Anisotropic two-mode Rabi model with a Kerr term: fifth level of a sector

A doublet (σz = ±1, σ₊ = σ₋† = |↑⟩⟨↓|) couples to untruncated oscillators a and b. In units of a's quantum,
H = a†a + 1.25b†b + 0.5σz + 0.1a†²a² + 0.1(abσ₊ + a†b†σ₋) + 0.6(a†b†σ₊ + abσ₋).
Enclose the fifth-lowest eigenvalue E among the states that H connects to |0,0,↓⟩ (no quanta in a, none in b).

Bounds are rounded outwards (lower ones down, upper ones up). Gaps come from the printed numbers.

abσ₊ annihilates |0,0,↓⟩, and a†b†σ₊ and a†b†σ₋ alternately generate |0,0,↓⟩, |1,1,↑⟩, |2,2,↓⟩, |3,3,↑⟩, |4,4,↓⟩, …. In this chain d(n) = ⟨n|H|n⟩ and β(n) = ⟨n−1|H|n⟩², counting sites from 0.
|2j,2j,↓⟩: d(2j) = 2j + 1.25(2j) − 0.5 + 0.1(2j)(2j−1) = 0.4j² + 4.3j − 0.5, β(2j) = 0.01(2j)².
|2j+1,2j+1,↑⟩: d(2j+1) = (2j+1) + 1.25(2j+1) + 0.5 + 0.1(2j+1)(2j) = 0.4j² + 4.7j + 2.75, β(2j+1) = 0.36(2j+1)².
Thus d = −0.5, 2.75, 4.2, 7.85, 9.7, 13.75, 16, 20.45, … and β = 0, 0.36, 0.04, 3.24, 0.16, 9, 0.36, 17.64, ….

For any weight q > 0, a link can lower the energy by at most qψ(n)² + (β/q)ψ(n−1)², by a completed square. So H ≥ diag R, with R(n) = d(n) − q(n) − β(n+1)/q(n+1) and q(0) = 0. For the tail, q(2j) = 0.625(2j) and q(2j+1) = 0.9(2j+1) give
R(2j) = 0.4j² + 4.3j − 0.5 − 0.625(2j) − 0.4(2j+1) = 0.4j² + 2.25j − 0.9,
R(2j+1) = 0.4j² + 4.7j + 2.75 − 0.9(2j+1) − 0.016(2j+2) = 0.4j² + 2.868j + 1.818.
Beyond site 7, R(n) ≥ R(8) = 14.5 ≥ x = 8.747, so there the pivots of H − x, eliminated inwards by p(n) = d(n) − x − β(n+1)/p(n+1), are at least q(n). From q(8) = 5, rounding down:
p(7): 11.703 − 0.64/5 → 11.575
p(6): 7.253 − 17.64/11.575 → 5.729
p(5): 5.003 − 0.36/5.729 → 4.94
p(4): 0.953 − 9/4.94 → −0.869
p(3): −0.897 + 0.16/0.869 → −0.713
p(2): −4.547 + 3.24/0.713 → −0.003
p(1): −5.997 + 0.04/0.003 → 7.336
p(0): −9.247 − 0.36/7.336 → −9.297
With four negative pivots, Sylvester's law of inertia allows at most four levels below x, so E ≥ 8.747.

Cutting the chain after site 7 can only raise each level (Ritz). At x = 8.749, rounding up:
p(7): 11.701 → 11.701
p(6): 7.251 − 17.64/11.701 → 5.744
p(5): 5.001 − 0.36/5.744 → 4.939
p(4): 0.951 − 9/4.939 → −0.871
p(3): −0.899 + 0.16/0.871 → −0.715
p(2): −4.549 + 3.24/0.715 → −0.017
p(1): −5.999 + 0.04/0.017 → −3.646
p(0): −9.249 + 0.36/3.646 → −9.15
Five are negative, so E < 8.749.

Likewise, with more digits and enough sites to converge, for levels 1 to 6:
level | uncoupled | lower | upper
1 | −0.5 | −0.6076 | −0.6075
2 | 2.75 | 2.8054 | 2.8055
3 | 4.2 | 3.5083 | 3.5084
4 | 7.85 | 7.9342 | 7.9343
5 | 9.7 | 8.7475 | 8.7476
6 | 13.75 | 13.3580 | 13.3581
Levels 2 and 3 stay at least 0.702 apart.

Levels 4 to 6 have the mean spacing D ≈ 2.71. Each row is a separate certificate, whose pivots keep more digits than the worked ones.
last site kept | lower (pivots) | upper (chain cut there) | gap/D | time
4 | 8.72 | 9.82 | 0.41 | 4 ms
5 | 8.7457 | 8.7510 | 0.0020 | 5 ms
6 | 8.7465 | 8.7483 | 6.6e-4 | 5 ms
7 | 8.7475336 | 8.7475436 | 3.7e-6 | 4 ms
8 | 8.7475389 | 8.7475402 | 4.8e-7 | 5 ms
9 | 8.7475397133 | 8.7475397172 | 1.4e-9 | 5 ms

The uncertified eigenvector's largest weights are 69% on |3,3,↑⟩, 15% on |4,4,↓⟩ and 11% on |2,2,↓⟩, with ⟨a†a⟩ ≈ 3.15, ⟨b†b⟩ ≈ 3.15 and ⟨σz⟩ ≈ 0.489.